A sum of squares for a multi-spin Ising model in a transverse field on a square pyramid

Each site has a spin ½ with Pauli matrices X, Y, Z, and a string is a product of these. Enclose the lowest eigenvalue E₀ of
  (a) H = 2Z₁Z₂Z₃Z₄ + Z₁Z₂Z₅ + Z₁Z₄Z₅ + Z₂Z₃Z₅ + Z₃Z₄Z₅ − X₁ − X₂ − X₃ − X₄ − 5X₅
  (b) H = 3Z₁Z₂Z₃Z₄ + 3Z₁Z₂Z₅ + 3Z₁Z₄Z₅ + 3Z₂Z₃Z₅ + 3Z₃Z₄Z₅ − 2X₁ − 2X₂ − 2X₃ − 2X₄ − 2X₅

Bounds are rounded outwards (lower ones down, upper ones up). Unless stated otherwise, percentages come from the rounded numbers as printed.

(a) Giving each term its own lowest eigenvalue, E₀ ≥ −15. The aim is to write the energy as a constant plus squares A†A, whose means cannot be negative. H is unchanged by the site permutations (1 2 3 4) and (1 3). Average the ground state over the group that these generate, and write ≃ between operators that then have equal means. Then H ≃ 2Z₁Z₂Z₃Z₄ + 4Z₁Z₂Z₅ − 4X₁ − 5X₅. In A†A, two strings with real coefficients leave a cross term only if they commute, and a relative factor i reverses that. Take
  A₁ = 8 + 3Z₁Z₂Z₃Z₄ − 7X₄ − Z₂Z₄
    A₁² = 123 + 48Z₁Z₂Z₃Z₄ − 112X₄ − 16Z₂Z₄ − 6Z₁Z₃ ≃ 123 + 48Z₁Z₂Z₃Z₄ − 112X₁ − 22Z₁Z₃
  A₂ = 5Z₅ − 5iY₅ + Z₁Z₂ + Z₂Z₃ + Z₁Z₄ + Z₃Z₄
    A₂†A₂ = 54 − 50X₅ + 10Z₁Z₂Z₅ + 10Z₂Z₃Z₅ + 10Z₁Z₄Z₅ + 10Z₃Z₄Z₅ + 4Z₁Z₃ + 4Z₂Z₄ + 4Z₁Z₂Z₃Z₄ ≃ 54 − 50X₅ + 40Z₁Z₂Z₅ + 8Z₁Z₃ + 4Z₁Z₂Z₃Z₄
Let W = A₁² + 3A₂†A₂, and compare it with the energy term by term:
operator | coefficient in W | in 30H
Z₁Z₂Z₃Z₄ | 48 + 3·4 = 60 | 60
Z₁Z₂Z₅ | 3·40 = 120 | 120
X₁ | −112 | −120
X₅ | 3·(−50) = −150 | −150
Z₁Z₃ | −22 + 3·8 = 2 | 0
1 | 123 + 3·54 = 285 | 0
So 30H ≃ W − 285 − 8X₁ − 2Z₁Z₃. As ⟨W⟩ ≥ 0 and no string's mean exceeds 1 in size, E₀ ≥ (−285 − 8 − 2)/30 = −59/6 ≥ −9.8334.

For an upper bound, start from the state with X₁ = X₂ = X₃ = X₄ = X₅ = 1. With c = cos θ and s = sin θ, U = exp(iθG/2) has U†PU = cP + i·sPG if P anticommutes with G. Apply U for
  G = Z₁Z₂Z₃Y₄, c₁ = 15/17, s₁ = −8/17
Only products of the fixed strings have nonzero means in the starting state, so ⟨Z₁Z₂Z₃Z₄⟩ = s₁ = −8/17, ⟨Z₁Z₂Z₅⟩ = ⟨Z₁Z₄Z₅⟩ = ⟨Z₂Z₃Z₅⟩ = ⟨Z₃Z₄Z₅⟩ = 0, ⟨X₁⟩ = ⟨X₂⟩ = ⟨X₃⟩ = ⟨X₄⟩ = c₁ = 15/17, ⟨X₅⟩ = 1. This gives ⟨H⟩ = 2·(−8/17) − 15/17 − 15/17 − 15/17 − 15/17 − 5 = −161/17 ≤ −9.4705.

Hence −9.8334 ≤ E₀ ≤ −9.4705, a gap of 3.8% of the trial energy's depth below the spectrum's mean (at 0). Numerically (uncertified) E₀ ≈ −9.6218, so the lower bound has 58% of the slack. Of the unrounded lower bound's slack in the ground state, in shares rounded to add up, the squares in turn hold 30%, 28%, and the leftover terms 42%.

(b) Term by term, E₀ ≥ −25. Average as before. Then H ≃ 3Z₁Z₂Z₃Z₄ + 12Z₁Z₂Z₅ − 8X₁ − 2X₅. Take
  A₁ = 9 + 2Z₁Z₂Z₃Z₄ + 3Z₁Z₄Z₅ + 4Z₃Z₄Z₅ − 5X₄ − X₅ − Z₂Z₄
    A₁² = 137 + 36Z₁Z₂Z₃Z₄ + 54Z₁Z₄Z₅ + 72Z₃Z₄Z₅ − 90X₄ − 18X₅ − 18Z₂Z₄ + 4Z₂Z₃Z₅ + 10Z₁Z₂Z₅ − 4Z₁Z₂Z₃Z₄X₅ + 20Z₁Z₃ + 10X₄X₅ + 2Z₂Z₄X₅ ≃ 137 + 36Z₁Z₂Z₃Z₄ + 140Z₁Z₂Z₅ − 90X₁ − 18X₅ + 2Z₁Z₃ − 4Z₁Z₂Z₃Z₄X₅ + 10X₁X₅ + 2Z₁Z₃X₅
  A₂ = 5X₃ − 5X₅ + 2iZ₁Z₂Y₅ + Z₁Z₃
    A₂†A₂ = 55 − 50X₃X₅ + 20Z₁Z₂Z₅ − 10Z₁Z₃X₅ ≃ 55 − 50X₁X₅ + 20Z₁Z₂Z₅ − 10Z₁Z₃X₅
Let W = 5A₁² + A₂†A₂:
operator | in W | in 60H
Z₁Z₂Z₃Z₄ | 5·36 = 180 | 180
Z₁Z₂Z₅ | 5·140 + 20 = 720 | 720
X₁ | 5·(−90) = −450 | −480
X₅ | 5·(−18) = −90 | −120
Z₁Z₃ | 5·2 = 10 | 0
Z₁Z₂Z₃Z₄X₅ | 5·(−4) = −20 | 0
X₁X₅ | 5·10 − 50 = 0 | 0
Z₁Z₃X₅ | 5·2 − 10 = 0 | 0
1 | 5·137 + 55 = 740 | 0
So 60H ≃ W − 740 − 30X₁ − 30X₅ − 10Z₁Z₃ + 20Z₁Z₂Z₃Z₄X₅. Thus E₀ ≥ (−740 − 30 − 30 − 10 − 20)/60 = −83/6 ≥ −13.8334.

For an upper bound, start from the state with X₁ = X₂ = X₃ = X₄ = X₅ = 1. Apply U in turn for
  G = Z₁Z₄Y₅, c₁ = 15/17, s₁ = −8/17
  G = Z₁Y₂Z₅, c₂ = 15/17, s₂ = −8/17
  G = Z₂Y₃Z₅, c₃ = 12/13, s₃ = −5/13
  G = Y₃Z₄Z₅, c₄ = 24/25, s₄ = −7/25
Then ⟨Z₁Z₂Z₃Z₄⟩ = s₁s₃c₄ + s₂c₃s₄ = 96/325, ⟨Z₁Z₂Z₅⟩ = s₂ = −8/17, ⟨Z₁Z₄Z₅⟩ = s₁ = −8/17, ⟨Z₂Z₃Z₅⟩ = s₃c₄ + s₁s₂c₃s₄ = −40056/93925, ⟨Z₃Z₄Z₅⟩ = s₁s₂s₃c₄ + c₃s₄ = −31956/93925, ⟨X₁⟩ = c₁c₂ = 225/289, ⟨X₂⟩ = c₂c₃ = 180/221, ⟨X₃⟩ = c₃c₄ − s₁s₂s₃s₄ = 80992/93925, ⟨X₄⟩ = c₁c₄ = 72/85, ⟨X₅⟩ = c₁c₂c₃c₄ = 2592/3757. This gives ⟨H⟩ = 3·(96/325) + 3·(−8/17) + 3·(−8/17) + 3·(−40056/93925) + 3·(−31956/93925) − 2·(225/289) − 2·(180/221) − 2·(80992/93925) − 2·(72/85) − 2·(2592/3757) ≤ −12.2220.

Hence −13.8334 ≤ E₀ ≤ −12.2220, a gap of 13% of the trial energy's depth below the spectrum's mean (at 0). Numerically E₀ ≈ −12.8477, so the lower bound has 61% of the slack. The squares hold 24%, 9%, and the leftover terms 67%.